A ferromagnet with one antiferromagnetic bond on the complete bipartite graph of 2 + 3 sites

For spins ½, Dᵢⱼ = 1/4 − Sᵢ·Sⱼ projects a pair on its singlet. Up to which K is the polarized state, of energy 0, a ground state?
  (a) H = 4D₁₄ + D₁₅ + D₂₃ + D₂₄ + D₂₅ − K·D₁₃
  (b) H = D₁₃ + D₁₄ + D₂₃ + D₂₄ + D₂₅ − K·D₁₅
  (c) H = D₁₃ + 4D₁₄ + 4D₁₅ + D₂₃ + D₂₅ − K·D₂₄
  (d) H = 3D₁₃ + 3D₁₅ + D₂₃ + D₂₄ + D₂₅ − K·D₁₄

Bounds are rounded outwards (lower ones down, upper ones up).

(a) By the octopus inequality of Caputo, Liggett and Richthammer, a star of positive couplings obeys Σᵢ JᵢDₖᵢ ≥ Σ JᵢJⱼDᵢⱼ/ΣJ, summed over the pairs of its ends, just as a star of conductances equals a mesh. Remove sites 4, 5 and 2 in turn:
  4D₁₄ + D₂₄ ≥ (4/5)D₁₂
  D₁₅ + D₂₅ ≥ (1/2)D₁₂, making (13/10)D₁₂
  (13/10)D₁₂ + D₂₃ ≥ (13/23)D₁₃
So H ≥ (13/23 − K)D₁₃, whatever the number of flipped spins.

One flipped spin with amplitudes cᵢ has 2⟨ψ|Dᵢⱼ|ψ⟩ = (cᵢ − cⱼ)². Take the network's voltages, in reverse order: c₁ = 23, c₃ = 0,
  c₂ = (10c₃ + 13c₁)/23 = 13
  c₅ = (c₁ + c₂)/2 = 18
  c₄ = (4c₁ + c₂)/5 = 21
Then 2⟨ψ|H|ψ⟩ = 4·2² + 5² + 13² + 8² + 5² − 23²K = 299 − 529K. The threshold is exactly K = 13/23 ≈ 0.5652.

Subtracting the mean of c leaves this unchanged, and makes the squared norm 1463 − 75²/5 = 338. At K = 1, then, the ground-state energy is at least 13/23 − 1 = −10/23 ≥ −0.4348 and at most (299 − 529)/(2·338) = −115/338 ≤ −0.3402. Numerically (uncertified) it is −0.348.

(b) Remove sites 3, 4 and 2 in turn:
  D₁₃ + D₂₃ ≥ (1/2)D₁₂
  D₁₄ + D₂₄ ≥ (1/2)D₁₂, making D₁₂
  D₁₂ + D₂₅ ≥ (1/2)D₁₅
So H ≥ (1/2 − K)D₁₅.

The voltages are c₁ = 4, c₅ = 0,
  c₂ = (c₅ + c₁)/2 = 2
  c₄ = (c₁ + c₂)/2 = 3
  c₃ = (c₁ + c₂)/2 = 3
Then 2⟨ψ|H|ψ⟩ = 1² + 1² + 1² + 1² + 2² − 4²K = 8 − 16K. The threshold is exactly K = 1/2 = 0.5.

The squared norm becomes 38 − 12²/5 = 46/5. At K = 1, then, the ground-state energy is at least 1/2 − 1 = −1/2 = −0.5 and at most (8 − 16)/(2·(46/5)) = −10/23 ≤ −0.4347. Numerically it is −0.448.

(c) Remove sites 3, 5 and 1 in turn:
  D₁₃ + D₂₃ ≥ (1/2)D₁₂
  4D₁₅ + D₂₅ ≥ (4/5)D₁₂, making (13/10)D₁₂
  (13/10)D₁₂ + 4D₁₄ ≥ (52/53)D₂₄
So H ≥ (52/53 − K)D₂₄.

The voltages are c₂ = 53, c₄ = 0,
  c₁ = (40c₄ + 13c₂)/53 = 13
  c₅ = (4c₁ + c₂)/5 = 21
  c₃ = (c₁ + c₂)/2 = 33
Then 2⟨ψ|H|ψ⟩ = 20² + 4·13² + 4·8² + 20² + 32² − 53²K = 2756 − 2809K. The threshold is exactly K = 52/53 ≈ 0.9811.

The squared norm becomes 4508 − 120²/5 = 1628. At K = 1, then, the ground-state energy is at least 52/53 − 1 = −1/53 ≥ −0.0189 and at most (2756 − 2809)/(2·1628) = −53/3256 ≤ −0.0162. Numerically it is −0.0163.

(d) Remove sites 3, 5 and 2 in turn:
  3D₁₃ + D₂₃ ≥ (3/4)D₁₂
  3D₁₅ + D₂₅ ≥ (3/4)D₁₂, making (3/2)D₁₂
  (3/2)D₁₂ + D₂₄ ≥ (3/5)D₁₄
So H ≥ (3/5 − K)D₁₄.

The voltages are c₁ = 10, c₄ = 0,
  c₂ = (2c₄ + 3c₁)/5 = 6
  c₅ = (3c₁ + c₂)/4 = 9
  c₃ = (3c₁ + c₂)/4 = 9
Then 2⟨ψ|H|ψ⟩ = 3·1² + 3·1² + 3² + 6² + 3² − 10²K = 60 − 100K. The threshold is exactly K = 3/5 = 0.6.

The squared norm becomes 298 − 34²/5 = 334/5. At K = 1, then, the ground-state energy is at least 3/5 − 1 = −2/5 = −0.4 and at most (60 − 100)/(2·(334/5)) = −50/167 ≤ −0.2994. Numerically it is −0.306.